The 0–0 Franck–Condon factor for ²⁰⁸Pb¹⁹F → ²⁰⁸Pb¹⁹F⁺

In the photoionization of ²⁰⁸Pb¹⁹F, each electronic state has a vibrational Hamiltonian H = −B d²/dρ² + V on ρ = r/rₑ > 0, where r is the bond length and z = 1 − 1/ρ. In cm⁻¹, for the reduced mass 17.408 u, without rotation or electron spin:

²⁰⁸Pb¹⁹F (²Π): rₑ = 2.055 Å, B = 0.2293, V = 304100z² − 394000z³ − 115000z⁴ − 819000z⁵ + 11000000z⁶, fitted to CCSD(T)/def2-TZVPP energies from 1.85 to 2.42 Å.
²⁰⁸Pb¹⁹F⁺ (¹Σ⁺): rₑ = 1.977 Å, B = 0.2478, V = 399700z² − 467000z³ − 295000z⁴ − 1468000z⁵ + 20000000z⁶, fitted to CCSD(T)/def2-TZVPP energies from 1.79 to 2.30 Å.

Outside those ranges each V is only made to keep a single well. These rounded numbers define the problem. Use energy bounds to enclose q, the squared overlap in r of the two exact ground states. All claims are about this model, not about experiment.

Bounds, including any figure marked "at least", are rounded outwards (lower ones down, upper ones up), with Eckart's ε − L and α rounded up, and β − L down. Percentages, ratios and ⟨V⟩ (as ε less the kinetic energy) come from the printed numbers, but ε − L for several functions does not.

If a trial state has energy ε, and L ≤ E₀ and ε < β ≤ E₁, then Eckart's inequality limits its angle α from the ground state: sin²α ≤ (ε − L)/(β − L), in radians. A better L is Temple's, ε − σ²/(β − ε), where σ² is the energy variance. Kratzer's potential D(z − η)² supplies a first L, and β, through its levels D(1 − η)²(1 − g/n²), with g = D/B and n = v + ½ + √(g + ¼).

For ²⁰⁸Pb¹⁹F, V ≥ 228600(z − 0.0003)² − 0.09 (g = 996950) gives L = 228.6, and V ≥ 229000(z − 0.0007)² − 1 gives β = 684. The state ρ^1149.98 exp(−1148ρ) has kinetic energy 0.2293·1148²/2298.96 = 131.449 and ⟨V⟩ ≈ 132.083, so ε ≤ 263.532. Then sin²α ≤ 35.0/455.4, and α ≤ 0.281. Its energy variance is 78.31, so Temple's bound is L = 263.345, which gives sin²α ≤ 0.187/420.6 and α ≤ 0.0211. On a grid, uncertified, α = 0.0056.

For ²⁰⁸Pb¹⁹F⁺, V ≥ 313800z² (g = 1266300) gives L = 278.7, and V ≥ 316000(z − 0.0008)² − 1 gives β = 835.5. The state ρ^1268.9 exp(−1267ρ) has kinetic energy 0.2478·1267²/2536.8 = 156.808 and ⟨V⟩ ≈ 157.328, so ε ≤ 314.136. Then sin²α ≤ 35.5/556.8, and α ≤ 0.256. Its energy variance is 82.16, so Temple's bound is L = 313.978, which gives sin²α ≤ 0.158/521.5 and α ≤ 0.0175. On a grid, uncertified, α = 0.0048.

In r the trial states decay as exp(−558.63747r) and exp(−640.87001r), and peak at 2.0585 and 1.9800 Å. With I(n, k) = Γ(n)/kⁿ their overlap is

I(2419.88, 1199.50748)/√(I(2300.96, 1117.27494)·I(2538.8, 1281.74002)) ≈ 0.63234 ≈ cos 0.88623.

Angles between states obey the triangle inequality, so with Temple's bounds the exact states are 0.88623 ± 0.0386 apart, and 0.362 ≤ q ≤ 0.438. The table's later rows mix in neighbouring powers of ρ, equally on both sides, and θ is the angle between the two trial states.

functions | L from | ε − L of ²⁰⁸Pb¹⁹F | α of ²⁰⁸Pb¹⁹F | ε − L of ²⁰⁸Pb¹⁹F⁺ | α of ²⁰⁸Pb¹⁹F⁺ | θ | q | width/0.400164 | time
1 | Kratzer | 35.0 | 0.281 | 35.5 | 0.256 | 0.8862 | [0.02, 0.89] | 217% | –
1 | Temple | 0.187 | 0.0211 | 0.158 | 0.0175 | 0.88623 | [0.362, 0.438] | 19% | 5 ms
3 | Temple | 0.186 | 0.0211 | 0.158 | 0.0175 | 0.88656 | [0.362, 0.438] | 19% | 7 ms
5 | Temple | 9.20×10⁻⁵ | 0.000468 | 5.47×10⁻⁵ | 0.000324 | 0.8859307 | [0.3993, 0.4010] | 0.42% | 10 ms
7 | Temple | 1.11×10⁻⁶ | 5.14×10⁻⁵ | 8.09×10⁻⁷ | 3.94×10⁻⁵ | 0.88592550 | [0.40005, 0.40024] | 0.047% | 20 ms
9 | Temple | 3.97×10⁻⁸ | 9.72×10⁻⁶ | 1.22×10⁻⁸ | 4.84×10⁻⁶ | 0.88592529 | [0.400134, 0.400164] | 0.0075% | 30 ms

Three functions gain almost nothing over one. From 1 to 9 functions the sum of Temple's two gaps shrinks 6600000-fold, but that of the angles, which go as their square roots, only 2700-fold. In the last row ²⁰⁸Pb¹⁹F contributes 67% of the total. Harmonic states exp(−a(r − rₑ)²/2), with a₁ = 272.698 and a₂ = 324.940 Å⁻² and centres 0.078 Å apart, would give q = [2√(a₁a₂)/(a₁ + a₂)]·exp(−0.078²a₁a₂/(a₁ + a₂)) ≈ 0.40418, too high by at least 0.0040. In the Franck–Condon approximation, at least 59.9% of the transitions leave ²⁰⁸Pb¹⁹F⁺ vibrationally excited. The nine functions put the zero-point energies in [263.48260, 263.48261] and [314.09197, 314.09198], so it changes by an amount in [50.60936, 50.60938] cm⁻¹.

Gaps and ratios use the printed bounds unless stated. Intermediate decimals and uncertified values are each rounded from full precision.